Bosons with three-body repulsion on the square brush at filling 1/2

Each site of the infinite square brush (a square lattice of A sites, each with one B site hanging from it) holds any number of bosons, n = b†b. An A site (1/2 of all) has 4 square bonds and 1 pendant bond, and a B site has 1 pendant bond.
H = −Σ_square K_ij − 2 Σ_pendant K_ij + Σ u_i, with K_ij = b_i†b_j + h.c. and u = 4n(n − 1) + (20/3)n(n − 1)(n − 2).
Bound e, the lowest energy per site at mean density ⟨n⟩ = 1/2.

Bounds and percentage ranges are rounded outwards (lower ends down, upper ends up), and the tail's coefficients down. Gaps and other percentages come from the printed numbers.

Anderson's bound writes H as a sum of overlapping cluster Hamiltonians h, each at least its lowest level. A chemical potential handles the density: replacing u by v = u + 2.65n shifts e by 1.325. Each h conserves N = Σ n, so small N can be diagonalized (levels at or near the minimum are rounded down, to certified floors). For the tail of large N, h is bounded by a sum of one-site floors, since ±K_ij ≤ n_i + n_j.
A square bond has h = −K₁₂ + (1/6)(v₁ + v₂). On |1, 1⟩, |2, 0⟩ (symmetrized) it is [53/60, −2; −2, 133/60]. For N = 0…2 the lowest levels are 0, −0.5584, −0.5582. For whole n the floor is (10/9)n³ − (8/3)n² + (359/360)n ≥ 0.7n − 151/120 on each end, so h ≥ 0.7N − 151/60, which is at least −0.4167 from N = 3 on.
A pendant bond, from A to B, has h = −2K₁₂ + (1/3)v₁ + v₂. On |0, 2⟩, |1, 1⟩, |2, 0⟩ it is [13.3, −2√2, 0; −2√2, 53/15, −2√2; 0, −2√2, 133/30]. For N = 0…2 the lowest levels are 0, −0.4198, 0.734. For whole n the floor is (20/9)n³ − (16/3)n² + (359/180)n ≥ 2n − 107/30 on A and (20/3)n³ − 16n² + (599/60)n ≥ 2n − 1.35 on B, so h ≥ 2N − 59/12, which is at least 1.0833 from N = 3 on.
So e ≥ −1.325 − 0.5584 + 1/2 × (−0.4198) ≥ −2.094.

For the star of bonds around an A site, let h be 0.66u + 1.21n at the centre, plus the mean of 0.34u + 0.78n − 2K over its 4 square neighbours, plus u + 1.99n − 2K for its pendant neighbour. For N = 0…6 the lowest levels are 0, −0.984, −1.364, −1.5318, −1.531, −1.356, −0.969, and none is below −0.327 from there to N = 10. For whole n the floor is 4.4n³ − 10.56n² + 3.37n ≥ 4n − 8.3 on the centre, (17/30)n³ − 1.36n² + (293/600)n ≥ 4n − 7.93 on each of 4 tips and (20/3)n³ − 16n² + 9.3233n ≥ 4n − 4.0101 on one tip, so h ≥ 4N − 44.0301, which is at least −0.0301 from N = 11 on. The stars add up to H with u replaced by u + 1.99n, so e ≥ −0.995 + 1/2 × (−1.5318) ≥ −1.761.

Trial states bound e from above. The best Gutzwiller product of one-site states that was found has probabilities P(0), P(1), … ≈ 0.419, 0.503, 0.077, 0.001, <0.001, … with |⟨b⟩| = 0.75 on A, and 0.669, 0.321, 0.010, <0.001, … with |⟨b⟩| = 0.54 on B. From its unrounded amplitudes, on-site energy 0.372 and hopping −1.943 give e ≤ −1.571. Products of clusters of 2 sites, holding all the pendant bonds, give −1.619. Those of 4 sites, holding 1/4 of the square bonds and all the pendant bonds, give −1.626.

In the table, a cluster's bonds first have equal weights within a class, each with its share of its ends. Then each u, n and bond gets its own weight. The chemical potential is optimized for every entry. Sectors up to the listed N (lower for a row's smaller clusters) are certified one by one, on symmetric states, which hold the lowest level by Perron–Frobenius. A double star is a bond and every bond that touches it. Gaps from the reweighted bounds to −1.626 are relative to T = 1.96, the size of the hopping energy in the cluster product.
clusters | sites | N ≤ | states in the largest sector | e ≥ (equal) | e ≥ (reweighted) | gap | seconds
bonds | 2, 2 | 24 | 25 | −2.094 | −2.028 | 21% | 0.2
4-rings + pendant bonds | 4, 2 | 12 | 72 | −1.998 | −1.910 | 14% | 0.3
stars | 6 | 11 | 448 | −1.764 | −1.761 | 6.9% | 0.4
two 4-rings on one bond + pendant bonds | 6, 2 | 18 | 8536 | −1.966 | −1.876 | 13% | 3
double stars | 10, 6 | 17 | 124643 | −1.748 | −1.723 | 4.9% | 150

Once averaged over the lattice's symmetries, a state has the same ⟨n⟩, ⟨u⟩ and ⟨K⟩ throughout each class, and reweighting exploits that. The optimum of the equally weighted double stars has these uncertified averages (leaving out a cluster whose bonds' best weights are nearly 0, where any missing share lies):
part | averages | its best share of the class's u or K
α: 2 A sites of degree 5 | ⟨n⟩ = 0.65, ⟨u⟩ = 0.52 | 0.78
β: 6 A sites of degree 1 | ⟨n⟩ = 0.68, ⟨u⟩ = 0.56 | 0.21
γ: 2 B sites of degree 1 | ⟨n⟩ = 0.32, ⟨u⟩ = 0.04 | 0.99
1 square bond α–α | ⟨K⟩ = 0.97 | 0.35
6 square bonds α–β | ⟨K⟩ = 1.16 | 0.64
2 pendant bonds α–γ | ⟨K⟩ = 0.87 | 0.99
After reweighting, ⟨u⟩ = 0.56 on A sites, ⟨u⟩ = 0.05 on B sites, ⟨K⟩ = 1.14 on square bonds and ⟨K⟩ = 0.89 on pendant bonds. Leaving the weights of n, of u or of the bonds unoptimized gives −1.734, −1.737 or −1.746. With all weights free, also making equivalent sites agree on every P(n) up to n = 4 gives −1.722. Thus −1.722 ≤ e ≤ −1.626, and the Gutzwiller bound is too high by 2.8% to 7.8% of T.

With the hopping scaled by s, using reweighted stars:
s | e ≥ | Gutzwiller e ≤ | its largest |⟨b⟩|
1/4 | −0.361 | −0.291 | 0.59
1/2 | −0.784 | −0.664 | 0.67
3/4 | −1.256 | −1.099 | 0.72
5/4 | −2.287 | −2.067 | 0.77
3/2 | −2.827 | −2.578 | 0.79
2 | −3.933 | −3.632 | 0.81
As e is concave in s, the true hopping energy at s = 1 is at least (−3.933 + 1.626)/1 = −2.307 and at most (−1.626 + 0.361)/0.75 < −1.686.